Bounds on the spin states of a linear trimer of e_g ions with eight electrons

The cluster has six orbitals and eight electrons, with model parameters in eV:
- ions A and C: orbitals z² and x²−y² at ε = 0, with z² raised by 0.3; U = 1.5, J = 0.3
- ion B: orbitals z² and x²−y² at ε = −2, with z² raised by 0.3; U = 1.5, J = 0.3
Each atom has Σ εᵢnᵢ + U Σ nᵢ↑nᵢ↓, plus Kanamori's (U − 5J/2)nᵢnⱼ − 2J Sᵢ·Sⱼ + J(c†ᵢ↑c†ᵢ↓cⱼ↓cⱼ↑ + h.c.) for each pair of its orbitals. The hopping −t Σσ (c†ᵢσ cⱼσ + h.c.) has t = 0.8 for A(z²)–B(z²) and B(z²)–C(z²); t = 0.4 for A(x²−y²)–B(x²−y²) and B(x²−y²)–C(x²−y²).

E(S) is this finite model's lowest energy with total spin S, measured from 0.4 eV, the rounded minimum without hopping. Which spin is lowest, and how much of the Hilbert space does a proof need?

Bounds are rounded outwards (lower ones down, upper ones up, after a tiny safety margin that can shift even round values). Unless stated otherwise, differences and percentages come from the printed numbers, and those marked ≤ are rounded up.

Write n(s) for an atom with n electrons and spin s. The atomic multiplets used below are
- A and C: 1(1/2) at 0; 2(1) at 0.9; 2(0) at 1.376 and 1.5; 3(1/2) at 3.3 and 3.6; 4(0) at 6.6
- B: 2(1) at −3.1; 2(0) at −2.624 and −2.5; 3(1/2) at −2.7 and −2.4; 4(0) at −1.4

Sort the states of spin S into classes by the multiplet on each atom, merging classes that differ by a symmetry of the bond pattern. If a state's parts have lengths xₖ, then ⟨H⟩ ≥ Σ fₖxₖ² − 2Σ τₖₗxₖxₗ, where fₖ is class k's atomic energy and τₖₗ, for l < k, is the norm of the hopping between two classes. So this comparison matrix's lowest eigenvalue bounds E(S) from below. H also conserves the parity of the electron count in each of {A(z²), B(z²), C(z²)} and {A(x²−y²), B(x²−y²), C(x²−y²)}, so each parity sector can have its own matrix, and E(S) is at least the least of their bounds. Numerically a lowest state lies in (even, even) for S = 0, 1 and 2. There the matrix has 33 classes for S = 0, 25 classes for S = 1 and five classes for S = 2, of which the table lists the main ones.

class | A B C | f | τ to earlier rows, S = 0 | τ to earlier rows, S = 1 | τ to earlier rows, S = 2 | x² at the bound, S = 0 | true weight
1 | 2(1) 4(0) 2(1) | 0 | – | – | – | 0.412 | 0.493
2 | 2(1) 4(0) 2(0) | 0.6 | no such state | – | no such state | – | –
3 | 2(0) 4(0) 2(0) | 0.952 | – | no such state | no such state | 0.018 | 0.002
4 | 3(1/2) 3(1/2) 2(1) | 3.3 − 2.4 + 0.9 − 0.4 = 1.4 | 0.566 to 1 | 0.566 to 1, 0.400 to 2 | 0.566 to 1 | 0.074 | 0.068
5 | 3(1/2) 3(1/2) 2(1) | 3.6 − 2.7 + 0.9 − 0.4 = 1.4 | 1.13 to 1 | 1.13 to 1, 0.800 to 2 | 1.13 to 1 | 0.254 | 0.287
6 | 3(1/2) 3(1/2) 2(0) | 1.576 | 1.48 to 3 | – | no such state | 0.027 | 0.002
7 | 3(1/2) 4(0) 1(1/2) | 1.8 | 0.980 to 5 | 0.980 to 5 | no such state | 0.048 | 0.050
8 | 3(1/2) 3(1/2) 2(0) | 3.3 − 2.4 + 1.5 − 0.4 = 2 | – | 0.400 to 2 | no such state | 0.008 | 0.002
9 | 3(1/2) 3(1/2) 2(0) | 3.6 − 2.7 + 1.5 − 0.4 = 2 | 0.566 to 7 | 0.800 to 2, 0.566 to 7 | no such state | 0.019 | 0.014
10 | 3(1/2) 3(1/2) 2(0) | 2.176 | 0.306 to 3, 0.370 to 7 | 0.370 to 7 | no such state | 0.014 | 0.006
11 | 3(1/2) 2(1) 3(1/2) | 3.4 | 0.400 to 4, 0.200 to 5, 0.187 to 6, 0.693 to 8, 0.346 to 9, 0.905 to 10 | 0.800 to 4, 0.400 to 5, 0.187 to 6, 0.693 to 8, 0.346 to 9, 0.905 to 10 | 0.800 to 4, 0.400 to 5 | 0.017 | 0.010
12 | 3(1/2) 2(0) 3(1/2) | 4 | 0.693 to 4, 0.346 to 5, 0.108 to 6, 0.400 to 8, 0.200 to 9, 0.523 to 10 | 0.693 to 4, 0.346 to 5, 0.108 to 6, 0.400 to 8, 0.200 to 9, 0.523 to 10 | no such state | 0.013 | 0.007
13 | 4(0) 2(1) 2(1) | 4 | 0.800 to 4, 0.400 to 5 | 0.800 to 4, 0.400 to 5 | 0.800 to 4, 0.400 to 5 | 0.012 | 0.011
14 | 3(1/2) 2(0) 3(1/2) | 4.176 | 1.28 to 5, 0.739 to 9, 0.0828 to 10 | 1.28 to 5, 0.739 to 9, 0.0828 to 10 | no such state | 0.022 | 0.023
the rest | … | … | … | … | … | 0.062 | 0.025

With their entries unrounded, the whole matrices' lowest eigenvalues are at least −1.128, −1.443 and −0.813. Next, keep all states below a cut in f. Alone they give an upper bound. Keeping their coupling to the rest, whose own block is replaced by floors from its comparison matrix, gives a lower bound. For S = 0 the cuts keep 2, 48, 94 and 104 of 105 states. The last row is a verified diagonalization, and the others took 0.6 s in all.

method | E(0) | E(1) | E(2)
classes by charge alone | ≥ −1.803 | ≥ −1.631 | ≥ −0.990
classes by multiplet | ≥ −1.128 | ≥ −1.443 | ≥ −0.813
classes by multiplet and parity | ≥ −1.128 | ≥ −1.443 | ≥ −0.813
cut at 1 eV | [−1.128, 0.001] | [−1.443, 0.001] | [−0.813, 0.001]
cut at 3 eV | [−1.127, −0.842] | [−1.104, −0.815] | [−0.813, −0.745]
cut at 6 eV | [−1.076, −1.055] | [−1.013, −1.002] | [−0.813, −0.812]
cut at 10 eV | [−1.074, −1.072] | [−1.013, −1.012] | [−0.813, −0.812]
all states | [−1.0731, −1.0730] | [−1.0129, −1.0128] | [−0.8122, −0.8121]

For S = 0 the multiplet bound in the sector shown misses the last row's upper end by 0.055 eV, or 5.1% of |E(0)|, which measures the gain from hopping. Making the true state's couplings between classes all negative accounts for 100% of the unrounded slack; that part is interference around loops of classes. The ground state is a singlet, and the triplet is 60.1 to 60.3 meV higher. Given its upper bound, the rows down to the cut at 6 eV already exclude the other spins shown. Comparing the bounds by multiplet and parity with each other would wrongly favour S = 1. Successive intervals from S = 0 are in the ratio 1 : 3.33, where a Heisenberg coupling gives 1 : 2 and pure double exchange gives equal ones.

With every hopping scaled, the bound by multiplet and parity and a numerical eigenvector give these brackets.

factor | E(0) | E(1) | E(2) | width/|E(0)|
0.25 | [−0.07128, −0.07125] | [−0.0762, −0.0704] | [−0.06889, −0.06888] | ≤0.05%
0.5 | [−0.2834, −0.2823] | [−0.346, −0.272] | [−0.25227, −0.25226] | 0.39%
1.5 | [−2.464, −2.212] | [−2.872, −2.091] | [−1.49505, −1.49504] | 11%
2 | [−4.021, −3.544] | [−4.428, −3.332] | [−2.23640, −2.23639] | 13%